Testing a 2-RDM bound against second-order perturbation theory: 10 electrons in 8 orbitals of the molecule NSC=S with its N–S2–C angle at 145°

The molecule CH₃NS₂ (SMILES NSC=S, with its heavy atoms numbered from the left), with its N–S2–C angle set to 145°. Bond lengths in Å: S2–C 1.71; C–S4 1.63. We keep 10 electrons in 8 localized RHF/6-31G orbitals, and freeze the other 38. Filled in the mean field: 1 = σ(C–S4), 2 = σ(S2–C), 3 = s(S4), 4 = π(C–S4), 5 = p(S4). Empty: 6 = π*(C–S4), 7 = σ*(S2–C), 8 = σ*(C–S4).

H = Σ h_pq E_pq + ½ Σ (pq|rs)(E_pq E_rs − δ_qr E_ps), where E_pq = a_p†a_q + b_p†b_q, and a and b annihilate up and down electrons. Our bounds are for this finite model, defined by these rounded integrals, with h_pq = h_qp, (pq|rs) = (qp|rs) = (rs|pq) and all others zero. Repulsion integrals under 15 were replaced by their mean field. All energies are in millihartree.
h11 = −4603, h22 = −3714, h33 = −3946, h44 = −3667, h55 = −3607, h66 = −3359, h77 = −2905, h88 = −3544, h12 = −141, h13 = −264, h15 = 42, h17 = 58, h18 = −2, h23 = 14, h24 = −3, h25 = 109, h27 = 462, h28 = −119, h34 = 2, h38 = 270, h46 = 42, h57 = 36, h67 = −12, h68 = −3, h78 = 50
(11|11) = 667, (11|22) = 382, (11|33) = 364, (11|44) = 434, (11|55) = 394, (11|66) = 439, (11|77) = 403, (11|88) = 551, (22|22) = 618, (22|33) = 210, (22|44) = 296, (22|55) = 238, (22|66) = 386, (22|77) = 540, (22|88) = 346, (33|33) = 553, (33|44) = 388, (33|55) = 456, (33|66) = 310, (33|77) = 216, (33|88) = 403, (44|44) = 399, (44|55) = 367, (44|66) = 370, (44|77) = 302, (44|88) = 407, (55|55) = 458, (55|66) = 307, (55|77) = 242, (55|88) = 392, (66|66) = 424, (66|77) = 397, (66|88) = 409, (77|77) = 525, (77|88) = 368, (88|88) = 509
(12|12) = 15, (13|13) = 17, (14|14) = 44, (15|15) = 26, (16|16) = 24, (17|17) = 22, (18|18) = 125, (26|26) = 17, (27|27) = 128, (34|34) = 58, (35|35) = 90, (36|36) = 35, (38|38) = 54, (45|45) = 18, (46|46) = 106, (48|48) = 21, (58|58) = 22, (67|67) = 23, (68|68) = 27, (78|78) = 21
(11|13) = 25, (11|18) = 69, (11|25) = −23, (11|27) = −106, (11|28) = 20, (11|38) = −80, (11|46) = 47, (22|12) = 26, (22|15) = −18, (22|17) = −29, (22|18) = 89, (22|27) = −22, (22|38) = −42, (22|46) = 98, (22|57) = 39, (33|18) = −82, (33|27) = −30, (33|28) = 21, (33|38) = 36, (33|46) = −105, (33|57) = −41, (44|13) = 17, (44|27) = −60, (44|38) = −33, (44|46) = −17, (55|13) = 21, (55|18) = −61, (55|27) = −32, (55|28) = 18, (55|38) = −17, (55|46) = −67, (55|57) = −33, (66|18) = 66, (66|27) = −82, (66|38) = −39, (66|46) = 66, (77|12) = 18, (77|17) = −18, (77|18) = 102, (77|27) = −54, (77|38) = −45, (77|46) = 102, (77|57) = 36, (88|18) = 37, (88|25) = −16, (88|27) = −93, (88|28) = 15, (88|38) = −45, (88|46) = 17
(12|17) = −16, (13|18) = −19, (13|38) = −24, (14|16) = 17, (14|34) = 21, (14|36) = −19, (14|68) = 30, (15|35) = 25, (15|58) = −20, (16|48) = 16, (16|68) = 16, (17|78) = 18, (18|27) = −46, (18|38) = −16, (18|46) = 88, (18|57) = 24, (25|27) = 17, (26|67) = −15, (27|38) = 16, (27|46) = −38, (34|36) = −44, (35|37) = −17, (35|58) = −20, (38|46) = −20, (46|57) = 25

To see why a bound on the energy E of the lowest singlet is loose, we weaken the correlation. Let F = Σ ε_p n_p, where ε is the diagonal of the Fock matrix, and replace H by F + λ(H − F). Does the bound get the energy right to second order in λ, and which conditions make it do so? The variational 2-RDM (two-electron reduced density matrix) lower bound, or bootstrap, is a semidefinite program. Its unknowns are the one- and two-body moments (expectation values), and it minimizes ⟨H⟩ under conditions that the true state meets. The moments that it finds, the minimizer, need not be those of any state. They can be taken real, and averaged over spin rotations. We start with the sum rules ⟨N⟩ = 10, ⟨E_pq N⟩ = 10⟨E_pq⟩ and ⟨S²⟩ = 0, and with ⟨O†O⟩ ≥ 0 for every O that removes two electrons (the P condition), adds two (Q) or moves one (G). At each step we try further conditions, shortlist them by their results, and from that list keep the cheapest that gains at least two thirds as much as the best, as λ → 0 when we aim at weak coupling and otherwise at λ = 1.

For orbital 1, say, α1 = a1†a1, β1 = b1†b1, α1′ = 1 − α1, n1 = E11, m1 = 2 − n1, S1 is its spin, and z1 and s1 project on zero and single occupation. A configuration lists the number of electrons in each orbital. The upper bound comes from a trial state, here the lowest singlet eigenvector, at −22867.133. Its main configurations, with their weights rounded down, are 22222000 93.5%, 22202200 2.5%, 12212101 1.1%, 22212100 0.61%, 20222020 0.50%, 02222002 0.35%. Numbers are computed in floating point unless they are called proved. Proved bounds are rounded outwards. Unproved energies and gains can be off by 1 in their last digit, as we round them so that they add up. Working uses the printed numbers, an expectation value given without working uses the unrounded moments, and a 0 may be a small number rounded.

The ε_p = h_pp + Σ_i [2(pp|ii) − (pi|pi)], summed over filled i, are −890, −859, −722, −418, −373, 83, 351 and 432. The mean-field determinant has ⟨H⟩ = −22799.
Second-order perturbation theory lowers the energy by λ² times the sum over excitations of a squared matrix element divided by the rise in F. That is 4(16² − 16·88 + 88²)/1823 ≈ 14.46 for 14→68, 106²/1002 ≈ 11.21 for 44→66, 128²/2420 ≈ 6.77 for 22→77, 125²/2644 ≈ 5.91 for 11→88, 4·38²/1711 ≈ 3.38 for 24→67, 4·46²/2532 ≈ 3.34 for 12→78, 4·25²/1225 ≈ 2.04 for 45→67, 54²/2308 ≈ 1.26 for 33→88 and 4.73 for the rest, which add up to 53.10.

At λ = 1, ½ and ¼, the lowest singlet's energy less the determinant's, divided by λ², is −68.133, −58.384 and −55.383. The gaps that P, Q and G leave, divided by λ², are 5.598, 2.920 and 2.327. Their limit as λ → 0 comes from another semidefinite program, for the first- and second-order changes in the moments, and is 2.046. It isn't zero, so P, Q and G get even the second-order energy wrong.

Step 1. We aim at weak coupling, and look at λ = ¼, with the lowest eigenvector there as the trial state. We show a few of the moments, rounded, in units of 10⁻⁶. We mostly pick ones that differ a lot from the trial state's, or that a test below depends on.
moment | meaning | trial state | minimizer
z2 | σ(S2–C) empty | 206 | 246
m2n6 | holes in σ(S2–C) times electrons in π*(C–S4) | 139 | 649
n6n7 | electrons in π*(C–S4) times electrons in σ*(S2–C) | 219 | 609
S2·S5 | spin correlation of σ(S2–C) and p(S4) | 0 | 50
S2·S7 | spin correlation of σ(S2–C) and σ*(S2–C) | −157 | −140
E71² | a pair from σ(C–S4) to σ*(S2–C) | −4490 | −11974
E64E75 | electrons from π(C–S4) to π*(C–S4) and from p(S4) to σ*(S2–C) | −20108 | −25529
Against the trial state, the minimizer changes the terms of H that move no electrons by +0.155. Among the others, it saves most on moving two electrons from π(C–S4) and p(S4) to π*(C–S4) and σ*(S2–C) (−0.068), then a pair from σ(C–S4) to σ*(S2–C) (−0.041), then a pair from p(S4) to σ*(C–S4) (−0.039).
With K = n6 + n7 + n8 electrons excited, ⟨K(K − 1)⟩/⟨K⟩ would be 1 for double excitations alone. It is 1.00 in the trial state and 1.51 in the minimizer, whose excitations come in larger bunches.

To leading order, a double excitation's probability is the square of its amplitude, the moment that moves two electrons from given filled to given empty spin orbitals. So the sum of those squares, divided by half the number of excited electrons, should be at most 1 to that order. It is 0.993 in the trial state and 1.050 in the minimizer, which gets more amplitude than it pays for in excited electrons.

To find the numbered tests, we scan thousands of simple inequalities at the minimizer, and pick a few that it breaks, favouring short ones with a large estimated gain.

(1) The spin of σ*(S2–C) can couple to σ(S2–C) only while that holds one electron, and S2·S7 is −¾ in a singlet and ¼ in a triplet. So S2·S7 ≥ −¾ s2.
⟨¾ s2 + S2·S7⟩ = ¾(168) + (−140) = −14, which is impossible. The trial state gives 0.4.

(2) W = 5 S2·S7 − 3 S2·S5 vanishes unless σ(S2–C) has an unpaired electron. If only orbital 7 has one too, W ≥ −15/4, and if only 5 has, W ≥ −¾. If both have, W is ½ in the quartet and −4 or 3 in the doublets. So W ≥ −4 s2.
⟨4 s2 + 5 S2·S7 − 3 S2·S5⟩ = 4(168) + 5(−140) − 3(50) = −178, which is impossible. The trial state gives 55.

Erdahl's T1 condition is ⟨O†O + OO†⟩ ≥ 0 for any sum O of products of three annihilators. The three-body terms cancel. T2 is like T1, but for products of a creator followed by two annihilators. T2′ extends T2 by letting each of its two squares add its own single annihilators, on any of the same orbitals, to O. Braces limit O to some orbitals. Three sets in braces give the orbitals for each of O's three factors. Doublet or quartet limits O to that spin. We can ask that a few orbitals have a positive reduced density matrix, with only the electron numbers and spins that the other orbitals can complete. Its higher moments are new unknowns, shared with any other condition on those orbitals.
A condition's cost is its number of Lagrange multipliers: one for an equation or inequality, and r(r + 1)/2 for each spin block with r rows, which makes 6304 for P, Q and G.
Several candidates are chosen in advance, with each factor on all the filled or all the empty orbitals. They include two blocks of T2′ that we already expect, together, to get the second order right. To search for good orbitals for another condition, we estimate the gains of many choices at the λ that we look at, solve with up to three of the most promising, and list the best at that λ. Other candidates may just take the orbitals of a numbered test. In all we solve with 17 conditions, and list 13.
condition | cost | gap/λ² at 1 | at ½ | at ¼ | as λ → 0
(1) alone | 1 | 5.598 | 2.880 | 2.276 | 1.987
density matrix of {2,5,7} | 105 | 5.192 | 2.493 | 1.880 | 1.620
T2 on {2,4,5,7}†{7}{2,5} | 172 | 5.349 | 2.622 | 2.017 | 1.715
T2′ on {2,5,7}†{7}{2,5,7} | 252 | 5.409 | 2.656 | 2.024 | 1.715
T1 on {1,2,3,4,5}{6,7,8}{6,7,8} | 1155 | 5.451 | 2.814 | 2.239 | 1.970
T2′ on {1,2,3,4,5}†{6,7,8}{6,7,8} | 2011 | 4.946 | 1.996 | 1.278 | 0.904
T2′ on {2,5,6,7} | 2928 | 4.850 | 2.265 | 1.736 | 1.550
T1 on {1,2}{5,6,7,8}{1,2,3,4,5,6} | 3093 | 4.699 | 2.406 | 1.995 | 1.905
T1 on {1,2,3,4,5}{1,2,3,4,5}{6,7,8} | 3315 | 5.242 | 2.585 | 1.999 | 1.818
T2 on {6,7,8}†{1,2,3,4,5}{1,2,3,4,5} | 3315 | 5.598 | 2.920 | 2.327 | 2.046
T2′ on {6,7,8}†{1,2,3,4,5}{1,2,3,4,5} | 4651 | 4.706 | 1.766 | 1.003 | 0.577
T2′ on {1,2,3,4,5}†{6,7,8}{6,7,8} plus T2′ on {6,7,8}†{1,2,3,4,5}{1,2,3,4,5} | 6662 | 4.281 | 1.319 | 0.553 | 0.000
doublet T1 | 14196 | 3.006 | 1.187 | 0.873 | 0.809
The cheapest that gets the second order right, to these digits, is T2′ on {1,2,3,4,5}†{6,7,8}{6,7,8} plus T2′ on {6,7,8}†{1,2,3,4,5}{1,2,3,4,5}. We keep T2′ on {6,7,8}†{1,2,3,4,5}{1,2,3,4,5}.

Step 2. We aim at weak coupling, and look at λ = ¼, with the lowest eigenvector there as the trial state. The unit is now 10⁻⁵.
moment | meaning | trial state | minimizer
z1 | σ(C–S4) empty | 17 | 20
m2m4 | holes in σ(S2–C) times holes in π(C–S4) | 12 | 48
m2n6 | holes in σ(S2–C) times electrons in π*(C–S4) | 14 | 75
S6·S7 | spin correlation of π*(C–S4) and σ*(S2–C) | 0 | 7
E81² | a pair from σ(C–S4) to σ*(C–S4) | −2476 | −2542
⟨K(K − 1)⟩/⟨K⟩ is 1.43, against 1.00 in the trial state.

The ratio of squared amplitudes to excited pairs is now 0.994.

(3) X = β6 + α7 − α2′ takes integer values, so X(X − 1) ≥ 0.
⟨½X(X − 1)⟩ = ⟨α2′ − α2′β6 − α2′α7 + β6α7⟩ = 31 − 19 − 31 + 11 = −8, which is impossible. The trial state gives 2.5.

(4) W = 8 S1·S8 + 3 S1·S4 vanishes unless σ(C–S4) has an unpaired electron. If only orbital 8 has one too, W ≥ −6, and if only 4 has, W ≥ −9/4. If both have, W is 11/4 in the quartet and −25/4 or ¾ in the doublets. So W ≥ −(25/4) s1.
⟨(25/4) s1 + 8 S1·S8 + 3 S1·S4⟩ = (25/4)(58) + 8(−46) + 3(−10) = −35.5, which is impossible. The trial state gives 8.8.

We solve with 13 conditions, and list 9.
condition | cost | gap/λ² at 1 | at ½ | at ¼ | as λ → 0
density matrix of {2,6,7} | 105 | 4.154 | 1.416 | 0.769 | 0.408
density matrix of {1,4,8} | 105 | 4.674 | 1.678 | 0.891 | 0.444
density matrix of {1,4,6,8} | 902 | 4.029 | 1.239 | 0.632 | 0.347
T1 on {1,2,3,4,5}{6,7,8}{6,7,8} | 1155 | 4.485 | 1.647 | 0.958 | 0.569
T2′ on {1,2,3,4,5}†{6,7,8}{6,7,8} | 2011 | 4.281 | 1.319 | 0.553 | 0.000
T2 on {1,2,4,7} | 2380 | 4.458 | 1.565 | 0.863 | 0.462
T1 on {1,2,4,5,6,7} | 2695 | 3.830 | 1.435 | 0.865 | 0.572
T2′ on {1,3,4,6,8}†{1,4,6}{4,6,8} | 3705 | 4.190 | 1.418 | 0.771 | 0.437
T2 on {6,7,8}†{1,2,3,4,5}{6,7,8} | 5130 | 4.548 | 1.630 | 0.934 | 0.575
The cheapest that gets the second order right, to these digits, is T2′ on {1,2,3,4,5}†{6,7,8}{6,7,8}. We keep T2′ on {1,2,3,4,5}†{6,7,8}{6,7,8}.

Step 3. We aim at full strength, and look at λ = 1. The unit is now 10⁻⁴.
moment | meaning | trial state | minimizer
m2m4 | holes in σ(S2–C) times holes in π(C–S4) | 24 | 158
m2n6 | holes in σ(S2–C) times electrons in π*(C–S4) | 30 | 224
m2n7 | holes in σ(S2–C) times electrons in σ*(S2–C) | 246 | 294
n7n8 | electrons in σ*(S2–C) times electrons in σ*(C–S4) | 29 | 175
E64² | a pair from π(C–S4) to π*(C–S4) | −3171 | −3323
Against the trial state, the minimizer changes the terms of H that move no electrons by +7.82. Among the others, it saves most on moving a pair from π(C–S4) to π*(C–S4) (−1.61), then a pair from σ(C–S4) to σ*(C–S4) (−1.40), then two electrons from π(C–S4) and p(S4) to π*(C–S4) and σ*(S2–C) (−1.28).
⟨K(K − 1)⟩/⟨K⟩ is 1.59, against 1.02 in the trial state.

(5) X = α6 + α7 + β7 − α2′ − β2′ takes integer values, so X(X − 1) ≥ 0.
⟨½X(X − 1)⟩ = ⟨α2′ + β2′ + α2′β2′ − α2′α6 − β2′α6 − α2′α7 − β2′α7 − α2′β7 − β2′β7 + α6α7 + α6β7 + α7β7⟩ = 80 + 80 + 64 − 54 − 58 − 78 − 69 − 69 − 78 + 40 + 35 + 69 = −38, which is impossible. The trial state gives 11.9.

(6) This tests the amplitude for moving a pair from σ(S2–C) to π(C–S4) with the T2 operators u = b4†a2a7 and v = b2†a4a7, writing (u,v) for ⟨u†v + vu†⟩.
(u,u) = ⟨α2β4′α7 + α2′β4α7′⟩ = ⟨α2′ − α2′β4′ − α2′α7 + β4′α7⟩ = 80 − 40 − 78 + 20 = −18, which is already impossible
(v,v) = ⟨β2′α4α7 + β2α4′α7′⟩ = ⟨α4′ − β2′α4′ + β2′α7 − α4′α7⟩ = 415 − 40 + 69 − 31 = 413
(u,v) = ⟨−a4†b4†b2a2⟩ = −35
For O = 10u + v, (O,O) = 100(−18) + 413 + 20(−35) = −2087, which is impossible. The trial state gives 720.

Three-positivity is ⟨O†O⟩ ≥ 0 for every O with terms of degree one and three, with the three-body moments as new unknowns.
We solve with 8 conditions, and list 7.
condition | cost | gap/λ² at 1 | at ½ | at ¼ | as λ → 0
T2 on {2,4}†{7}{2,4} | 46 | 4.187 | 1.242 | 0.515 | 0.000
(5) for every choice of orbitals | 168 | 4.170 | 1.254 | 0.526 | 0.000
T2 on {6,7,8}†{1,2,3,4,5}{6,7,8} | 5130 | 4.060 | 1.173 | 0.489 | 0.000
three-positivity on {1,4,6,8} | 5732 | 3.724 | 0.969 | 0.367 | 0.000
T2 on {1,2,4,6,7,8}†{2,4,6}{2,4,6,7,8} | 9486 | 3.720 | 1.084 | 0.458 | 0.000
doublet T2 on {1,2,4,6,7,8}†{2,4,7,8}{2,4,6,7,8} | 10440 | 3.725 | 1.112 | 0.470 | 0.000
T2 on {1,2,3,4,5}†{1,2,3,4,5}{6,7,8} | 14175 | 3.861 | 1.040 | 0.420 | 0.000
We keep three-positivity on {1,4,6,8}.

Step 4. We aim at full strength, and look at λ = 1. The unit is now 10⁻⁵.
moment | meaning | trial state | minimizer
m2m5 | holes in σ(S2–C) times holes in p(S4) | 13 | 729
m2n6 | holes in σ(S2–C) times electrons in π*(C–S4) | 301 | 1923
m2n7 | holes in σ(S2–C) times electrons in σ*(S2–C) | 2463 | 2950
n7n8 | electrons in σ*(S2–C) times electrons in σ*(C–S4) | 294 | 1689
E81E64 | electrons from σ(C–S4) to σ*(C–S4) and from π(C–S4) to π*(C–S4) | −19237 | −20195
Against the trial state, the minimizer changes the terms of H that move no electrons by +7.81. Among the others, it saves most on moving two electrons from σ(C–S4) and π(C–S4) to π*(C–S4) and σ*(C–S4) (−1.73), then two electrons from π(C–S4) and p(S4) to π*(C–S4) and σ*(S2–C) (−1.50), then an electron from π(C–S4) to π*(C–S4) (−0.95).
⟨K(K − 1)⟩/⟨K⟩ is 1.47, against 1.02 in the trial state.

(7) This tests the amplitude for moving an electron from p(S4) to σ*(S2–C) with the T2 operators u = b5†a2a7, v = b7†a2a7 and w = b2†a5a7.
(u,u) = ⟨α2β5′α7 + α2′β5α7′⟩ = ⟨α2′ − α2′β5′ − α2′α7 + β5′α7⟩ = 804 − 179 − 787 + 118 = −44, which is already impossible
(v,v) = ⟨α2α7β7′ + α2′α7′β7⟩ = ⟨α7 − α2′α7 + α2′β7 − α7β7⟩ = 993 − 787 + 688 − 694 = 200
(w,w) = ⟨β2′α5α7 + β2α5′α7′⟩ = ⟨α5′ − β2′α5′ + β2′α7 − α5′α7⟩ = 450 − 179 + 688 − 344 = 615
(u,v) = ⟨b7†b5α2′ − b7†b5α7⟩ = 33 − (−67) = 100
(u,w) = ⟨−a5†b5†b2a2⟩ = 73
(v,w) = ⟨−a5†b7†b2a2⟩ = −101
For O = 5u − 2v − w, (O,O) = 25(−44) + 4(200) + 615 − 20(100) − 10(73) + 4(−101) = −2819, which is impossible. The trial state gives 1152.

(8) This tests the spins and occupations of σ(S2–C), π*(C–S4) and σ*(S2–C) with the T1 operators u = a2a6b7 and v = b2a6a7.
(u,u) = ⟨α2α6β7 + α2′α6′β7′⟩ = ⟨α2′ − α2′α6 − α2′β7 + α6β7⟩ = 804 − 486 − 688 + 376 = 6
(v,v) = ⟨β2α6α7 + β2′α6′α7′⟩ = ⟨β2′ − β2′α6 − β2′α7 + α6α7⟩ = 804 − 475 − 688 + 410 = 51
(u,v) = ⟨−a2†b7†b2a7⟩ = −100
For O = u + v, (O,O) = 6 + 51 + 2(−100) = −143, which is impossible. The trial state gives 98.

We solve with 8 conditions, and list 7.
condition | cost | gap/λ² at 1 | at ½ | at ¼ | as λ → 0
T1 on {2,6,7} | 37 | 3.671 | 0.969 | 0.367 | 0.000
T2 on {2,5,7} | 423 | 3.627 | 0.958 | 0.363 | 0.000
density matrix of {1,2,7,8} | 902 | 3.103 | 0.818 | 0.314 | 0.000
T1 on {1,2,3,4,5}{1,2,3,4,5}{6,7,8} | 3315 | 3.667 | 0.941 | 0.358 | 0.000
T2 on {1,2,3,7,8}†{1,2,7}{2,3,5,7,8} | 10345 | 2.984 | 0.749 | 0.285 | 0.000
quartet T2 on {1,2,4,5,6,7,8} | 10878 | 2.638 | 0.714 | 0.268 | 0.000
T2 on {1,2,3,4,5}†{1,2,3,4,5}{6,7,8} | 14175 | 3.439 | 0.830 | 0.311 | 0.000
We keep T2 on {1,2,3,7,8}†{1,2,7}{2,3,5,7,8}.

At λ = 1 the gap is now 2.984, and the error in the second-order energy has gone from 2.046 to 0.000. Leaving out each addition in turn would lose 0.355, 0.158, 0.543 and 0.740 at λ = 1. For comparison, P, Q and G would leave 2.588 with all of T1 at a cost of 15792, or 0.262 with all of T2′ at a cost of 164856.

For the conditions that we kept, the Lagrange multipliers write H as a constant plus terms with nonnegative expectation values (a sum-of-squares certificate, too long to print). Rounding them and the trial state, checking in exact arithmetic and rounding the result outwards proves −22870.118 ≤ E ≤ −22867.133.
Evaluating the certificate in the trial state shows where the remaining gap is, rounded so as to add up: 0.106 in P, 0.536 in Q, 1.301 in G, 0.313 in T2′ on {6,7,8}†{1,2,3,4,5}{1,2,3,4,5}, 0.102 in T2′ on {1,2,3,4,5}†{6,7,8}{6,7,8}, 0.243 in three-positivity on {1,4,6,8} and 0.383 in T2 on {1,2,3,7,8}†{1,2,7}{2,3,5,7,8}.